Temple and Schur bounds for Mn₃Fe as a centred triangle

Site 1 is Fe³⁺ (s = 5/2); sites 2, 3, 4 are Mn³⁺ (s = 2). H = Σ J Sᵢ·Sⱼ over 6 bonds (model values, cm⁻¹):
J = 30 on 1–2, 1–4
J = 10 on 1–3
J = 5 on 2–4
J = 4 on 2–3, 3–4
Bound E(S), the lowest energy of total spin S, and find the ground state's spin.

Bounds are rounded outwards (lower ones down, upper ones up), and the terms of Schur's sum are rounded up. Errors and differences come from the printed numbers.

With S(…) summing spins, H is H₀ = 5 S₂·S₄ + 30 S₁·S(2,4) + 4 S(1,2,4)·S₃ plus V = 6 S₁·S₃. If S(2,4) and S(1,2,4) have spins a and b, H₀ has Kambe's levels ε = −12.5 a(a+1) + 13 b(b+1) + 2 S(S+1) − 173.25. Also 6 S₁·S₃ ≥ −6×2×(5/2 + 1) = −42.

By Weyl, a sector's nth level is at least its nth ε − 42; ρ is this bound for n = 2. Its first Kambe state has ⟨H⟩ = η ≥ E, where each bond of V adds J × projection factors × the dot product of the groups it joins. V's squared elements w to other states follow from 6j symbols, and only nonzero ones are listed. Temple gives E ≥ η − Σw/(ρ − η) if η < ρ. The Schur complement gives E ≥ L if L < ρ and Σ w/(ε − 42 − L) ≤ η − L.

S = 7/2, 18 multiplets: (a, b) = (4, 3/2) at ε = −343, (4, 5/2) at −278, (3, 3/2) at −243, (4, 7/2) at −187, …
  η = −343 + 6×(−1)×3 = −361, and ρ = −320.
  To (4, 5/2) at −278: w = 6²×12 = 432
  Temple: E ≥ −361 − 432/41 ≥ −371.54.
  Schur: L = −369.7 works, as 432/49.7 ≤ 8.693 ≤ 8.7.

S = 5/2, 18 multiplets: (a, b) = (4, 3/2) at ε = −357, (3, 1/2) at −296, (4, 5/2) at −292, (3, 3/2) at −257, …
  η = −357 + 6×(−1)×(−1/2) = −354, and ρ = −338.
  To (4, 5/2) at −292: w = 6²×12 = 432
  Temple: E ≥ −354 − 432/16 ≥ −381.00.
  Schur: L = −367.07 works, as 432/33.07 ≤ 13.064 ≤ 13.07.

S = 3/2, 15 multiplets: (a, b) = (4, 3/2) at ε = −367, (3, 1/2) at −306, (4, 5/2) at −302, (3, 3/2) at −267, …
  η = −367 + 6×(−1)×(−3) = −349, and ρ = −348.
  To (4, 5/2) at −302: w = 6²×7 = 252
  Temple: E ≥ −349 − 252/1 ≥ −601.00, worse than Weyl's −409.
  Schur: L = −362.58 works, as 252/18.58 ≤ 13.563 ≤ 13.58.

S = 1/2, 9 multiplets: (a, b) = (4, 3/2) at ε = −373, (4, 5/2) at −308, (3, 3/2) at −273, (3, 5/2) at −208, …
  η = −373 + 6×(−1)×(−9/2) = −346, and ρ = −350.
  To (4, 5/2) at −308: w = 6²×2 = 72
  Temple fails, as η ≥ ρ.
  Schur: L = −356.72 works, as 72/6.72 ≤ 10.715 ≤ 10.72.

Diagonalization certifies −366.0953 ≤ E(7/2) ≤ −366.0952. Errors from that upper end, relative to η − E ≈ −361 + 366.0952 = 5.0952, with Schur and Ritz keeping the lowest Kambe states exactly:
  Weyl: ≥ −385 (371%)
  Temple: ≥ −371.54 (107%)
  1 state: ≥ −369.7 (71%), ≤ −361 (100%)
  2 to 3 states: ≥ −366.142 (0.92%), ≤ −365.93 (3.2%)
  5 states: ≥ −366.0954 (<0.01%), ≤ −366.0940 (0.024%)
Second-order perturbation theory, −361 − 432/65 ≈ −367.65, is too low by 31% of η − E.

For other spins Weyl gives E(9/2) ≥ −302 from (4, 5/2), E(11/2) ≥ −189 from (4, 7/2), E(13/2) ≥ −46 from (4, 9/2), and no less for the rest. That leaves S = 5/2 and 7/2 open. With every sector diagonalized, E(7/2) ≤ −366.0952 and any other spin has E ≥ −360.307, so 7/2 is lowest, by at least 5.7882 cm⁻¹.